How low can the energy of ThO go?

98 nonrelativistic electrons move in the continuum among 2 fixed point nuclei: one of charge 90 and one of charge 8. All Coulomb terms are included. E is the infimum of the ground-state energy, in hartrees, over all positions of the nuclei. Bound it by hand.

Final and intermediate bounds are rounded outwards (lower ones down, upper ones up) unless marked ≈, with the constant K rounded down. Gaps come from the printed bounds.

1. The united atom. Drop every repulsion, and give a nucleus of charge Z the share Z/98 of the kinetic energy. The Hamiltonian becomes an average of bare atoms of charge 98, whose shells fill as 2, 8, 18, 32, 38:
E ≥ −4802·(2 + 8/4 + 18/9 + 32/16 + 38/25) ≥ −45720.

2. The nearest nucleus. The potential is linear in each nuclear charge, so at worst each is 0 or 90. By Baxter's inequality the whole potential energy is at least −Σ 181/dᵢ, where dᵢ is electron i's distance from the nearest nucleus. The kinetic energy at density ρ is at least K∫ρ^(5/3) (Lieb–Thirring), with K = 2.23 (Frank, Hundertmark, Jex and Nam), and Kρ^(5/3) − Wρ ≥ −cW₊^(5/2) with c = 0.4(0.6/K)^(3/2). Here c ≤ 0.0559. For W = 181/d − 181/0.15, ∫W₊^(5/2) ≤ 2·(5π²/4)·181^(5/2)·√0.15 ≤ 4212000, so
E ≥ −0.0559·4212000 − 98·181/0.15 ≥ −353710.

3. Teller's theorem. By Lieb and Oxford, Σ 1/rᵢⱼ averages at least the Hartree energy D less 1.68∫ρ^(4/3). Since 1.68ρ^(4/3) ≤ 0.06ρ^(5/3) + 0.84²ρ/0.06, that costs 0.84²·98/0.06 ≤ 1153 and leaves K = 2.17, with c ≤ 0.0582. What remains is a Thomas–Fermi functional, in which atoms never bind, so each nucleus can be treated alone. The tangent to D at a cloud that screens Z/r to W = Z/(r(1 + ar)²) costs 0.4Z²a, and ∫W^(5/2) = (35π²/32)Z^(5/2)/√a.
Th, with a = 3.8: 0.4·90²·3.8 + 0.0582·(35π²/32)·90^(5/2)/√3.8 ≤ 37080
O, with a = 1.7: 0.4·8²·1.7 + 0.0582·(35π²/32)·8^(5/2)/√1.7 ≤ 130.8
So E ≥ −37080 − 130.8 − 1153 ≥ −38370.

4. Separate atoms as the trial state. For this bound, take the fillings 1s² 2p⁶ 2s² 3d¹⁰ 3s² 3p⁶ 4f¹⁴ 4s² 4p⁶ 4d¹⁰ 5g¹⁸ 5s² 5p⁶ 5d⁴ and 1s² 2p⁶, which needn't be the atom's own. Average over determinants and drop exchange. By Newton's theorem each pair repels by at most ⟨1/r⟩ of its later member, so each subshell sees a point charge Z* and can be hydrogenic. Within a nodeless one there is a further factor 1 − C(4n, 2n)/16ⁿ, at most 5/8 for 1s, 0.73 for 2p, 0.78 for 3d, 0.81 for 4f and 0.83 for 5g. Some combination of hydrogenic 3d, 4d and 5d is orthogonal to the 3d and 4d already chosen, and serves as 5d with energy at most −Z*²/50; likewise for 2s, 3s, 3p, 4s, 4p, 4d, 5s and 5p.
Th 1s²: Z* = 90 − 5/16 = 89.6875, energy −2·89.6875²/2 ≤ −8043
Th 2p⁶: Z* = 90 − 2 − 2.5·0.73 = 86.175, energy −6·86.175²/8 ≤ −5569
Th 2s²: Z* = 90 − 8 − 0.5 = 81.5, energy −2·81.5²/8 ≤ −1660
Th 3d¹⁰: Z* = 90 − 10 − 4.5·0.78 = 76.49, energy −10·76.49²/18 ≤ −3250
Th 3s²: Z* = 90 − 20 − 0.5 = 69.5, energy −2·69.5²/18 ≤ −536
Th 3p⁶: Z* = 90 − 22 − 2.5 = 65.5, energy −6·65.5²/18 ≤ −1430
Th 4f¹⁴: Z* = 90 − 28 − 6.5·0.81 = 56.735, energy −14·56.735²/32 ≤ −1408
Th 4s²: Z* = 90 − 42 − 0.5 = 47.5, energy −2·47.5²/32 ≤ −141
Th 4p⁶: Z* = 90 − 44 − 2.5 = 43.5, energy −6·43.5²/32 ≤ −354
Th 4d¹⁰: Z* = 90 − 50 − 4.5 = 35.5, energy −10·35.5²/32 ≤ −393
Th 5g¹⁸: Z* = 90 − 60 − 8.5·0.83 = 22.945, energy −18·22.945²/50 ≤ −189
Th 5s²: Z* = 90 − 78 − 0.5 = 11.5, energy −2·11.5²/50 ≤ −5.2
Th 5p⁶: Z* = 90 − 80 − 2.5 = 7.5, energy −6·7.5²/50 ≤ −6.7
Th 5d⁴: Z* = 90 − 86 − 1.5 = 2.5, energy −4·2.5²/50 = −0.5
O 1s²: Z* = 8 − 5/16 = 7.6875, energy −2·7.6875²/2 ≤ −59.09
O 2p⁶: Z* = 8 − 2 − 2.5·0.73 = 4.175, energy −6·4.175²/8 ≤ −13.07
Adding the atoms, E ≤ −22985.4 − 72.16 ≤ −23050.

Result: −38370 ≤ E ≤ −23050. Relative to the trial state's total binding, 23050, the gaps are 98.4% (united atom), 1435% (Baxter and Lieb–Thirring) and 66.5% (Teller). Step 1 isn't extensive: for 5 copies of ThO the united atom gives −120050·(2 + 8/4 + 18/9 + 32/16 + 50/25 + 72/36 + 98/49 + 128/64 + 82/81) ≈ −2042000, below step 2's −1768550.